A renormalized lower bound for a spin-½ chain with XIX, XZ, ZX and YY terms

Each site n ∈ ℤ has a spin ½, with Pauli matrices Xₙ, Yₙ, Zₙ, and

H = Σₙ [XₙXₙ₊₂ + XₙZₙ₊₁ + ZₙXₙ₊₁ − YₙYₙ₊₁].

Bound the ground-state energy per site, e, by consistent marginals that a matrix-product tensor compresses.

Bounds are rounded outwards (lower ones down, upper ones up). Gaps come from the printed numbers.

Take the matrix-product state with A(↑) = [[3, −5], [5, 1]] and A(↓) = [[7, 2], [−2, 1]]. On the entries 11, 12, 22 of a symmetric M, its transfer map M → ΣAMAᵀ is [[58, −2, 29], [1, −19, −3], [29, 6, 2]], with leading eigenvalue 70.31. Contracting with the left and right fixed points [[0.702, 0.002], [0.002, 0.298]] and [[0.702, −0.002], [−0.002, 0.298]] (shown rounded) gives ⟨XₙXₙ₊₂⟩ = 0.1172, ⟨XₙZₙ₊₁⟩ = −0.4948, ⟨ZₙXₙ₊₁⟩ = −0.4948 and ⟨YₙYₙ₊₁⟩ = 0.6625, so e ≤ −1.5349. Bond dimension χ = 48 gives e ≤ −1.6297. The best product state found has −1.0000, which puts the correlation energy at about 0.6297. Gaps to −1.6297, in brackets below, are fractions of that.

Minimizing the energy over density matrices of a window whose left and right marginals agree gives e ≥ −1.733 on 3 sites (16%), −1.733 on 4 (16%), −1.671 on 5 (6.6%), −1.671 on 6 (6.6%) and −1.651 on 7 (3.4%), the last in 1 s.

Beyond six sites, keep only ω = (1⊗W⊗1)ρ(1⊗W⊗1)ᵀ, of side 4χ², where W sends the inner spins to the product of their matrices: ↑↑ → [[−16, −20], [20, −24]], ↑↓ → [[31, 1], [33, 11]], ↓↑ → [[31, −33], [−1, 11]], ↓↓ → [[45, 16], [−16, −3]], and so on. If R and L multiply in one more spin's matrix on the right and on the left, the next length's ω′ ⪰ 0 has tr_right ω′ = (1⊗R)ω(1⊗R)ᵀ and tr_left ω′ = (L⊗1)ω(L⊗1)ᵀ. The true state meets all these conditions whatever the tensor, so each entry below is a lower bound on e. A column ends when it stalls, closes the gap or reaches a preset length.

sites | side of ρ | the tensor above | a χ = 3 tensor with energy −1.591 | a χ = 4 tensor with energy −1.6202
8 | 256 | −1.651 (3.4%), 0.2 s | −1.651 (3.4%), 0.4 s | −1.651 (3.4%), 2 s
12 | 4096 | −1.645 (2.4%), 0.2 s | −1.6378 (1.3%), 1 s | −1.6374 (1.2%), 9 s
16 | 65536 | −1.644 (2.3%), 0.3 s | −1.63411 (0.70%), 2 s | −1.6333 (0.57%), 18 s
24 | 2²⁴ | −1.644 (2.3%), 0.4 s | −1.6325 (0.44%), 3 s | −1.6312 (0.24%), 32 s
32 | 2³² | not run | −1.6323 (0.41%), 4 s | not run

Compression leaves a gap of 0.0015 at best in this table, 14 times smaller than the 0.0213 of seven full sites. A random χ = 2 tensor gives −1.660 (4.8%) on 12 sites. Altogether −1.6312 ≤ e ≤ −1.6297. The lower bound comes from the table's entry for 24 sites and χ = 4, and the upper from the state with χ = 48, by separate certificates that are not printed.

uncertified mean | optimum on 24 sites, χ = 4 | a trial state of large χ
XₙXₙ₊₂ | 0.0309 | 0.0228
XₙZₙ₊₁ | −0.4703 | −0.4648
ZₙXₙ₊₁ | −0.4703 | −0.4648
YₙYₙ₊₁ | 0.7215 | 0.7229